A bulk donor with Weyl spin–orbit coupling, in a Zeeman field

In effective atomic units, H = ½p² + 0.4σ·p − σ_z − 1/r, with Pauli matrices σ. Enclose E, the lowest level with J_z = L_z + σ_z/2 = −1/2, in the 3D continuum.

Bounds are rounded outwards (lower ones down, upper ones up), and each ε up to which W ≥ 0 is proved is rounded down. Gaps and percentages come from the printed numbers.

Without the attraction, H₀ has the lowest band ½p² − √((0.4p_x)² + (0.4p_y)² + (0.4p_z − 1)²). At its minimum the spin lies along the field, and the energy is E₀ = −0.4²/2 − 1 = −1.08.

Absorbing the coupling into a matrix gauge field costs at most (0.16 + 0.16 + 0.16)/2, so the diamagnetic inequality gives E ≥ −0.5 − 0.24 − 1 = −1.74. Giving 0.355p² to the attraction puts its lowest level in this sector, n = 1, at −0.5/0.71. Then the band of H₀ − 0.355p² starts at −0.4²/0.58 − 1 = −37/29. Together, E ≥ −1.9801. From above, the trial function e^(−λr) with nℓ, m, spin = 1s, 0, ↓ has ⟨H⟩ = 0.5λ² − λ + 1, and λ = 1 gives E ≤ 0.5.

To prove E ≥ ε, show that H − ε has no negative eigenvalue. For a share t of the kinetic energy, write H − ε = [t(p² + λ²)/2 − 1/r] + W. The bracket is diagonal in the Sturmians, which are Coulomb functions with the common exponent λ and ⟨1/r⟩ = 1, here times i^ℓ. Its entries are tλn − 1, with n = radial nodes + ℓ + 1, so only the first few are negative. If W ≥ 0, then W ≥ WP(PWP)⁻¹PW for any projector P (Aronszajn), and with P on a few Sturmians that leaves a finite matrix. For one function φ, with w = ⟨s, Wφ⟩ on each Sturmian s, the determinant changes sign, so that one negative eigenvalue is lifted, if ⟨φ, Wφ⟩ + Σw²/(tλn − 1) < 0. Sturmians left out of a table have w = 0.

Take t = 0.6, λ = 1 and ε = −1.51. Then the band of H₀ − 0.3p² starts at −0.4²/0.8 − 1 = −1.2. That is at least ε + tλ²/2 = −1.21, so W ≥ 0. For the single Sturmian φ with nℓ, m, spin = 1s, 0, ↓,
  Wφ = [0.4/r + 1.01 + 0.4σ·p − σ_z]φ.
The table has each operator's element between s and φ at λ = 1. By scaling, w is their sum with the weights 1.01, 0.4 and −1, plus 0.4 for s = φ.
s (nℓ, m, spin) | overlap | σ·p | σ_z | w | tλn − 1 | w²/(tλn − 1)
1s, 0, ↓ | 1 | 0 | −1 | 2.410 | −0.4 | −14.52
2s, 0, ↓ | −√2/2 | 0 | √2/2 | −1.421 | 0.2 | 10.10
2p, 0, ↓ | 0 | −√2/2 | 0 | −0.2828 | 0.2 | 0.3999
2p, −1, ↑ | 0 | 1 | 0 | 0.4000 | 0.2 | 0.8000
The last column and ⟨φ, Wφ⟩ = 2.410 add up to −0.81 < 0. That lifts the bracket's only negative entry, so E ≥ −1.51.

Now P takes all Sturmians with n ≤ N. The upper bound is Rayleigh–Ritz's in the same shells, with its own λ, and both are checked in interval arithmetic.
N | functions | λ | t | lower | upper | gap/binding | seconds, given λ
1 | 1 | 1 | 0.6 | −1.51 | 0.5 | 14 | 0.009
2 | 4 | 0.95 | 0.42 | −1.33 | −1.143 | 1.3 | 0.009
3 | 9 | 0.8 | 0.4 | −1.263 | −1.202 | 0.43 | 0.009
5 | 25 | 0.8 | 0.33 | −1.2255 | −1.2221 | 0.024 | 0.01
7 | 49 | 0.8 | 0.326 | −1.223405 | −1.223311 | 6.6e-4 | 0.02
10 | 100 | 0.8 | 0.326 | −1.22335364 | −1.22335327 | 2.6e-6 | 0.03
14 | 196 | 0.8 | 0.32 | −1.22335347746 | −1.22335347729 | 1.2e-9 | 0.04
The binding energy obeys 0.14335347729 ≤ E₀ − E ≤ 0.14335347746, and relative gaps use its lower end. The earlier lower bounds fall short of the best upper one by 360% (diamagnetic inequality), 528% (shared kinetic energy) and 200% (one-function projection).

Perturbation theory from −1/2 adds 1 at first order, and −0.24 (ℓ = 1) at second order. Its total, 0.26, is above the best upper bound by 1030% of the binding energy.

Keeping only the lowest angular momenta, at N = 7 and the same λ, with t searched afresh:
max ℓ | its weight in ψ at N = 14 (uncertified) | lower | upper
0 | 0.0086 | −1.44 | 0.6
1 | 0.5441 | −1.314 | −1.143
2 | 0.3261 | −1.262 | −1.204
3 | 0.0965 | −1.235 | −1.2192
4 | 0.0205 | −1.2251 | −1.22256

At N = 7 and λ = 0.8, a small t leaves more Sturmians with tλn < 1, and a large t makes W ≥ 0 fail sooner:
t | 1/(tλ) | W ≥ 0 is proved up to ε = | lower
0.03 | 41.7 | −1.0921 | none found
0.08 | 15.6 | −1.1126 | none found
0.2 | 6.25 | −1.1640 | −1.22385
0.326 | 3.83 | −1.2231 | −1.223405
0.65 | 1.92 | −1.4366 | −1.437

The best Ritz function's moments (uncertified), with the first trial's in brackets, are ⟨1/r⟩ ≈ 0.294 (1.00), ⟨r⟩ ≈ 4.34 (1.50), ⟨σ·p⟩ ≈ −0.491 (0) and ⟨σ_z⟩ ≈ 0.978 (−1.00).

Other levels, bounded the same way:
sector | level | lower | upper | level − E ≥ | ≤
J_z = 1/2 | 1 | −1.61469 | −1.61467 | −0.39134 | −0.39131
J_z = 3/2 | 1 | −1.21945 | −1.21944 | 0.00390 | 0.00392
J_z = −3/2 | 1 | −1.14329 | −1.14328 | 0.08006 | 0.08008

The sector's lowest level of H + gσ_z is concave in g, and its slope is the mean ⟨σ_z⟩. So the chords between lower bounds at ±g and E ≤ −1.22335347729 enclose that mean.
g | lower at g | lower at −g | mean ≥ | ≤
0.3 | −0.93348935416 | −1.51858914963 | 0.966 | 0.985
0.03 | −1.19402456604 | −1.25272895422 | 0.9776 | 0.9792
0.003 | −1.22041840655 | −1.22628901341 | 0.97835 | 0.97852